The best order of 6 unequal line charges on a ring

6 classical particles move on a circle of radius 1: 3 of kind A (charge q = 1), 1 of kind B (charge q = 4), 1 of kind C (charge q = 6) and 1 of kind D (charge q = 9). A pair at chord distance r adds −qq′ ln r. Find the order in the ground state, and enclose its energy E₀.

Bounds, including the cost of other orders, are rounded outwards (lower ones down, upper ones up), and the closest rival's energy down and its slack up. Percentages come from the printed bounds.

Clusters first. Each pair is best off diametrically opposite, which gives AA 3 × (−0.6931), AB 3 × (−2.7726), AC 3 × (−4.1589), AD 3 × (−6.2383), BC 1 × (−16.6355), BD 1 × (−24.9533), CD 1 × (−37.4299). So E₀ ≥ −120.61. The sum of a triple's three such pair energies has the minimum (certified as below) AAA −1.648 (×1), AAB −5.306 (×3), AAC −7.903 (×3), AAD −11.878 (×3), ABC −20.618 (×3), ABD −30.378 (×3), ACD −43.220 (×3), BCD −64.091 (×1). Each pair lies in 4 triples, and dividing the total by 4 gives E₀ ≥ −105.92. The 15 clusters of 4, divided by 6, give −95.23. The 6 clusters of 5, divided by 4, give −86.74.

In a fixed cyclic order a pair's angle θ stays between 0 and 2π, and with r = 2 sin(θ/2) its energy has a second derivative of at least (1/4)qq′. Under shifts δ with Σqδ = 0, the pairs' Taylor terms ½ × (1/4)qq′(δ − δ′)² add up to (11/4)Σqδ², as Σq = 22. So trial angles with net torques G (per radian) bound their whole order by E ≥ E_trial − Σ (1/11)G²/q. Take ABACAD at 0, 46.4, 91.6, 148.7, 208.5, 285 degrees. For each later particle, a row gives the distance, the pair energy and the torque on that particle, each calculated from the angles.
A₁ | 0.7879, 0.9536186, 4.6663 | 1.4338, −0.3603431, 0.4862 | 1.9259, −3.9322203, 0.8404 | 1.9385, −0.6618948, −0.127 | 1.2175, −1.7713652, −5.8645
B₂ | 0.7686, 1.0527871, 4.8047 | 1.5576, −10.6352263, 9.6655 | 1.9756, −2.7235877, 0.315 | 1.7441, −20.0253875, −10.1011
A₃ | 0.9559, 0.2709195, 5.5138 | 1.7044, −0.5331942, 0.307 | 1.9863, −6.1766496, −0.5286
C₄ | 0.997, 0.0181746, 5.2172 | 1.8563, −33.4042669, 10.8266
A₅ | 1.2382, −1.9228404, 5.7082
particle | G | slack
A₁ | −0.0014 | 1.78×10⁻⁷
B₂ | −0.0178 | 7.20×10⁻⁶
A₃ | −0.0013 | 1.54×10⁻⁷
C₄ | −0.0241 | 8.80×10⁻⁶
A₅ | 0.004 | 1.45×10⁻⁶
D₆ | 0.0406 | 1.67×10⁻⁵
The rows' pair energies sum to −5.7722048 − 32.3314144 − 6.4389243 − 33.3860923 − 1.9228404. The minimum for ABACAD is therefore in [−79.851511, −79.851476].

trial for ABACAD | lower | upper | gap/(Σ_pairs qq′)
equal spacing | −81.8 | −77.4 | 2.5%
equilibrium rounded to 5° | −79.883 | −79.817 | 0.038%
equilibrium rounded to 1° | −79.8546 | −79.8489 | 0.0033%
equilibrium rounded to 0.1° | −79.851511 | −79.851476 | 2.0×10⁻⁵%
Here Σ_pairs qq′ = 174. Measured from the final upper bound, the cluster bounds leave 23%, 15%, 8.8% and 4.0%.

The closest rival, AACBAD, taken at 0, 24, 81, 164, 211, 286, has the torques −0.0356, 0.0414, 0.0612, −0.0047, −0.0351, −0.0272, so it can't go below its energy less its slack, −79.84745 − 0.00045 = −79.8479. Certifying all 10 orders (up to rotation and reflection) at their equilibria, in interval arithmetic, took 0.02 s.
rank | order | spacings, each to the nearest degree | E, at least
1 | ABACAD | 46, 45, 57, 60, 77, 75 | −79.851501
2 | AACBAD | 24, 57, 83, 47, 75, 74 | −79.84761
3 | AACABD | 24, 57, 57, 46, 102, 74 | −79.7877
4 | AABCAD | 23, 44, 83, 60, 77, 73 | −79.7871
5 | AABDAC | 23, 44, 102, 77, 60, 56 | −79.695
6 | AAACBD | 23, 22, 56, 84, 103, 73 | −79.680
7 | AABACD | 23, 44, 45, 57, 118, 73 | −79.603
8 | AABADC | 23, 43, 46, 75, 117, 56 | −79.571
9 | AAABCD | 22, 22, 43, 83, 118, 73 | −79.480
10 | AAABDC | 22, 21, 43, 102, 117, 55 | −79.374
The first equilibrium's energy is at most −79.851500. So −79.851501 ≤ E₀ ≤ −79.851500, and the ground state is ABACAD. Any inequivalent order costs at least 0.0038 more, about 0.0022% of Σ_pairs qq′.